Density-matrix conditions for borole in the Pariser–Parr–Pople model

The molecule is C₄H₅B, with the SMILES B1C=CC=C1. Its five heavy atoms, numbered in that order, have one π orbital each, and the five bonds are 1–2–3–4–5 and 1–5. The Hamiltonian is H = −t Σ hᵢⱼ + Σ εᵢnᵢ + U Σ nᵢ↑nᵢ↓ + Σ Vᵢⱼ(nᵢ − zᵢ)(nⱼ − zⱼ), where hᵢⱼ = Σσ (c†ᵢσ cⱼσ + h.c.) hops along a bond. Here t = 2.4 eV and U = 11.26 eV. The site energy εᵢ is 9 eV on boron 1, and 0 elsewhere. The core charge zᵢ is 0 on atom 1, and 1 elsewhere. The geometry is idealized as flat, with bonds of 1.4 Å and regular rings. The last sum has each pair of atoms once. At r Å apart, Vᵢⱼ is Ohno's form U/√(1 + (Ur/14.4)²) rounded to 0.01 eV, which at the shortest distances gives 7.59 eV at 1.40 Å and 5.54 eV at 2.265 Å.

We bound E₀, the lowest energy of this finite lattice model with four π electrons and any spin, by minimizing ⟨H⟩ under conditions that every two-electron density matrix obeys. The dual solutions are verified in interval arithmetic.

Bounds are rounded outwards (lower ones down, upper ones up). Gaps, gains and their percentages come from the printed numbers, and those marked ≤ are rounded up.

The Hückel levels are −4.156, −1.483, 0.572, 3.883 and 10.184 eV, so four free electrons close a shell below a gap of 2.055 eV. The best determinant found, which breaks spin symmetry with |n↑ − n↓| up to 0.55, gives E₀ ≤ −8.901 eV and a numerical eigenvector of spin 1 over 100 determinants gives E₀ ≤ −9.216 eV, a correlation energy of 0.315 eV.

Averaged over spin rotations and the symmetry (2↔5, 3↔4), the one- and two-electron density matrices have 106 distinct entries, which fix ⟨H⟩ and are tied by ⟨Σnᵢ⟩ = 4 and ⟨c†c(Σnᵢ − 4)⟩ = 0. Condition D asks for ⟨A†A⟩ ≥ 0 for every combination A of products cc, which gives blocks of 15 singlet and 10 triplet pairs. Alone, it lets all 6 electron pairs take the ground state of two electrons with the one-body terms divided by 3, after the products of charges are expanded. That energy is at least −9.6230 eV for a singlet and −9.1005 eV for a triplet, so E₀ ≥ 39.39 + 6×(−9.6230) = −18.3480 eV. This puts 3.10 electrons in one orbital.

Q does the same for c†c†, and G for c†c less a constant, with 25 charge and 25 spin operators. T1 and T2 ask for ⟨A†A + AA†⟩ ≥ 0 with A made of ccc or of c†cc, in which three-electron terms cancel; T2 has 125 spin-½ and 50 spin-3/2 operators. Symmetry splits the blocks further.

conditions | largest block | seconds | E₀ ≥ | gap/correlation energy
DQ | 9 | 0.06 | −11.034 | 577%
DG | 13 | 0.1 | −9.517 | 96%
DQG | 13 | 0.1 | −9.459 | 77%
DQG + T1 | 20 | 0.2 | −9.364 | 47%
DQG + T2 terms within a bond | 18 | 0.2 | −9.459 | 77%
DQG + T2 terms on any two atoms | 33 | 0.2 | −9.446 | 73%
DQG + T1 + T2 | 63 | 0.7 | −9.302 | 27%

The optima found violate the missing conditions by these lowest eigenvalues, for A with a unit vector of coefficients over distinct products of spin orbitals.

optimum | Q (singlet, triplet) | G (charge, spin) | T1 (spin ½, 3/2) | T2 (spin ½, 3/2)
D | −0.79, −0.79 | −1.1, −3.1 | −1.0, −1.0 | −3.1, −3.1
DQ | imposed | −0.36, −0.12 | −0.22, −0.039 | −0.39, −0.20
DG | −0.085, ≥ 0 | imposed | −0.094, −0.0090 | −0.12, −0.017
DQG | imposed | imposed | −0.023, −0.0081 | −0.034, −0.019
DQG + T1 | imposed | imposed | imposed | −0.0068, −0.0065

A most violated T2 operator at the DQG optimum has 1%, 48% and 51% of its weight on one, two and three atoms. Of the 0.157 eV that T1 and T2 gain together, T1 alone brings 61% and T2 within bonds 0%. Taking one block out of DQG lowers its unrounded bound (in eV) by 1.409 for G's charge block, 0.216 for D's singlets, 0.215 for G's spin block, 0.073 for D's triplets and 0.058 for Q's singlets, and by under 0.001 for Q's triplets. Some of the uncertified optimal moments compare with the symmetry-averaged trial state's as follows.

moment | DQ | DQG | all five | trial state
⟨n₁⟩ | 0.618 | 0.604 | 0.559 | 0.605
⟨n₂⟩ | 0.777 | 0.755 | 0.776 | 0.742
⟨n₃⟩ | 0.914 | 0.943 | 0.944 | 0.955
⟨n₁↑n₁↓⟩ | 0.020 | 0.022 | 0.028 | 0.031
⟨n₂↑n₂↓⟩ | 0.048 | 0.054 | 0.071 | 0.061
⟨n₃↑n₃↓⟩ | 0.092 | 0.128 | 0.139 | 0.156
⟨h₁₂⟩ | 0.799 | 0.861 | 0.835 | 0.868
⟨h₂₃⟩ | 0.887 | 1.038 | 1.102 | 1.013
⟨h₃₄⟩ | 0.833 | 1.107 | 1.048 | 1.202
⟨S₁·S₂⟩ | −0.093 | −0.054 | −0.047 | −0.028
⟨S₂·S₃⟩ | −0.170 | −0.151 | −0.182 | −0.100
⟨S₃·S₄⟩ | −0.174 | −0.177 | −0.167 | −0.174
natural occupation 1 | 1.790 | 1.937 | 1.946 | 1.958
natural occupation 2 | 1.018 | 1.043 | 1.121 | 0.999
natural occupation 3 | 0.885 | 0.950 | 0.869 | 0.994
natural occupation 4 | 0.210 | 0.046 | 0.045 | 0.037

As the electron number N varies, the first three rungs give these lower bounds.

N | best determinant | trial spin | E₀ ≤ | DQ | DG | DQG | last gap/correlation energy
2 | −1.68978 | 0 | −2.13143 | −2.13144 | −2.13144 | −2.13144 | ≤0.01%
3 | −8.859 | 1/2 | −9.278 | −10.122 | −9.440 | −9.399 | 29%
4 | −8.901 | 1 | −9.216 | −11.034 | −9.517 | −9.459 | 77%
5 | −0.919 | 1/2 | −1.464 | −3.621 | −1.879 | −1.721 | 47%
6 | 14.260 | 0 | 13.729 | 12.702 | 13.579 | 13.690 | 7.3%